Is there a complete gap above band 1 of a rhombohedral lattice with space group R32?

An atom in the infinite continuum has H = −∇² + V with

V = −0.5 [cos(x + z) + cos(y − z) + cos(x − y − z)] − 0.2 [sin(2x − y) − sin(x − 2y) − sin(x + y)].

The coordinates are the phases bᵢ·r of the conventional cell's reciprocal basis, so ∇² = ∂x² + ∂x∂y + ∂y² + 0.25∂z², with energies in units of ħ²b₁²/2m. Reciprocal vectors G = (h, j, l) have integer entries with j + l − h divisible by 3, and |G|² = h² + hj + j² + 0.25l². Bound Δ = min E₂(k) − max E₁(k), over the whole Brillouin zone of the primitive cell. Γ is the point k = 0.

Bounds are rounded outwards (lower ones down, upper ones up), and squared distances are rounded up. Percentages and bounds on Δ come from the printed numbers, unless marked “before rounding” or “by slope”.

Term by term V ≥ −(0.5×3 + 0.2×3) = −2.1, and subdividing the cell proves V ≥ v = −1.51. Treated as separate oscillators (uncertified), the wells give Δ ≈ 0.87.

well at (in units of π) | per primitive cell | V | curvatures κ | quanta √(2κ) | lowest level
(0, 0, 0) | 1 | −1.50 | 0.375, 0.750, 0.750 | 0.866, 1.22, 1.22 | 0.15

Symmetry and time reversal leave 1/12 of the zone, a polyhedron with corners (5/12, 5/12, 0), (0, 0, 3/2), (0, 0, −3/2), (3/4, 0, −1/2), (1/4, 0, 3/2), (1/4, 0, −3/2), (2/3, 1/6, −1/2), (1/6, 1/6, 3/2) and (1/6, 1/6, −3/2), where |k|² ≤ 31/48. Plane waves up to a cutoff give upper bounds. On the rest H(k) ≥ d(G) = (|G| − |k|max)² − 1.51. If every d exceeds 1, subtracting Σ V|G⟩⟨G|V/(d − 1) over them (Schur) gives a lower matrix, whose levels below 1 are lower bounds at every k. Where a coarse search puts the edges, the two matrices give:

G² up to | waves | least d | E₁ at (0, 0, 3/2) | E₂ at (0, 0, 3/2)
4.25 | 27 | (√5 − 0.804)² − 1.51 ≈ 0.5 | ≤ 0.084, no lower bound | ≤ 0.354, no lower bound
7.25 | 69 | (√8 − 0.804)² − 1.51 ≈ 2.6 | [0.0420, 0.0472] | [0.2960, 0.2984]
12 | 143 | (√13.25 − 0.804)² − 1.51 ≈ 6.5 | [0.045870, 0.045909] | [0.297614, 0.297632]

With 143 waves, the symmetry points and corners show that Δ ≤ 0.298 − 0.045 = 0.253:

k | levels for V = 0 | E₁ | E₂
Γ | 0, 5/4 (×6) | [−0.298, −0.297] | [0.929, 0.930]
(1/2, 0, 1/2) | 5/16 (×2) | [−0.167, −0.166] | [0.308, 0.309]
(0, 1/2, 1) | 1/2 (×2) | [−0.050, −0.049] | [0.313, 0.314]
(0, 0, 3/2) | 9/16 (×2) | [0.045, 0.046] | [0.297, 0.298]
(5/12, 5/12, 0) | 25/48 (×3) | [−0.067, −0.066] | [0.333, 0.334]
(3/4, 0, −1/2) | 5/8 (×3) | [0.010, 0.011] | [0.336, 0.337]
(2/3, 1/6, −1/2) | 31/48 (×4) | [−0.002, −0.001] | [0.344, 0.345]

In between, use that H(k) − |k|² is affine in k. Cut the domain into seven cells and freeze the lowest state of each centre. Its energy is at least E₁ and convex in k, so the corners prove E₁ ≤ 0.366:

corners (worst 6 cells) | top Ritz value there
(5/12, 5/12, 0), (0, 0, 3/2), (0, 0, −3/2), (1/4, 0, −3/2) | 0.130, 0.366, 0.231, 0.255
(5/12, 5/12, 0), (0, 0, 3/2), (3/4, 0, −1/2), (1/4, 0, −3/2) | 0.061, 0.359, 0.152, 0.324
(5/12, 5/12, 0), (0, 0, 3/2), (3/4, 0, −1/2), (1/4, 0, 3/2) | 0.042, 0.264, 0.178, 0.138
(5/12, 5/12, 0), (0, 0, 3/2), (1/4, 0, 3/2), (1/6, 1/6, 3/2) | 0.145, 0.194, 0.071, 0.065
(5/12, 5/12, 0), (0, 0, −3/2), (1/4, 0, −3/2), (1/6, 1/6, −3/2) | 0.168, 0.177, 0.100, 0.064
(5/12, 5/12, 0), (3/4, 0, −1/2), (2/3, 1/6, −1/2), (1/6, 1/6, −3/2) | 0.044, 0.080, 0.027, 0.158

For E₂, cut the domain afresh, and in each cell add to the lower matrix a large multiple of the projector on the centre's lowest state. That has rank one, so the least eigenvalue μ is still at most E₂. For any point c, μ − |k − c|² is concave in k, so its least value at the corners bounds the whole cell. With rounded entries this gives E₂ ≥ −0.422:

corners (worst 6 cells) | μ there | c | squared distance to c | least difference
(5/12, 5/12, 0), (0, 0, 3/2), (0, 0, −3/2), (1/4, 0, −3/2) | 0.323, 0.162, 0.180, 0.155 | (0.13, 0, 0) | 0.376, 0.580, 0.580, 0.577 | −0.422
(5/12, 5/12, 0), (0, 0, 3/2), (3/4, 0, −1/2), (1/4, 0, −3/2) | 0.332, 0.171, 0.297, 0.155 | (0.13, 0, −0.01) | 0.376, 0.587, 0.445, 0.570 | −0.416
(5/12, 5/12, 0), (0, 0, 3/2), (3/4, 0, −1/2), (1/4, 0, 3/2) | 0.281, 0.204, 0.247, 0.239 | (0.36, 0, 0.53) | 0.271, 0.365, 0.418, 0.248 | −0.171
(5/12, 5/12, 0), (0, 0, 3/2), (1/4, 0, 3/2), (1/6, 1/6, 3/2) | 0.255, 0.246, 0.288, 0.283 | (0.21, 0.21, 0.76) | 0.273, 0.270, 0.175, 0.143 | −0.024
(5/12, 5/12, 0), (0, 0, −3/2), (1/4, 0, −3/2), (1/6, 1/6, −3/2) | 0.261, 0.248, 0.269, 0.287 | (0.21, 0.21, −0.76) | 0.273, 0.270, 0.175, 0.143 | −0.022
(5/12, 5/12, 0), (3/4, 0, −1/2), (1/4, 0, −3/2), (1/6, 1/6, −3/2) | 0.273, 0.325, 0.266, 0.284 | (0.33, 0.21, −0.76) | 0.213, 0.150, 0.205, 0.173 | 0.060

Conversely, E₁ ≥ 0.045870 at (0, 0, −3/2) and E₂ ≤ 0.297632 at (0, 0, 3/2), so Δ ≤ 0.251762. The slack is the distance to that, as a share of its size. Now bisect the worst cell repeatedly, each half keeping its parent's bound if that is better. Here the corner values and distances aren't rounded. For comparison, the last column uses only that √(E + 1.51) has slope at most 1 in k, with at least as many cells.

cells | max E₁ ≤ | min E₂ ≥ | Δ ≥ | slack | time | Δ ≥, by slope
7 + 7 | 0.366 | −0.419 | −0.785 | 412% | 0.2 s | −4.177
40 + 40 | 0.139 | 0.176 | 0.037 | 85% | 2.1 s | −1.562
200 + 200 | 0.055 | 0.284 | 0.229 | 9.0% | 11 s | −0.611
800 + 800 | 0.045918 | 0.297614 | 0.251696 | 0.026% | 45 s | −0.180

So 0.251696 ≤ Δ ≤ 0.251762, and the gap is complete. Before rounding, the cutoff's uncertainty in the two levels behind the upper bound makes up 86% of this interval. Discarding the cells whose bounds rule them out puts the maximum within 0.19 of (0, 0, −3/2) and the minimum within 0.032 of (0, 0, 3/2), up to symmetry. The oscillator estimate is about 3.5 times the gap.

The same proof at other depths gives:

V scaled by | max E₁ | min E₂ | Δ
0.25 | [0.545, 0.567] | [0.358, 0.359] | [−0.209, −0.186]
0.5 | [0.412, 0.433] | [0.371, 0.373] | [−0.062, −0.039]
0.75 | [0.243, 0.256] | [0.352, 0.355] | [0.096, 0.112]
1 | [0.045870, 0.045918] | [0.297614, 0.297632] | [0.251696, 0.251762]

The gap opens between 0.5 and 0.75 times this depth.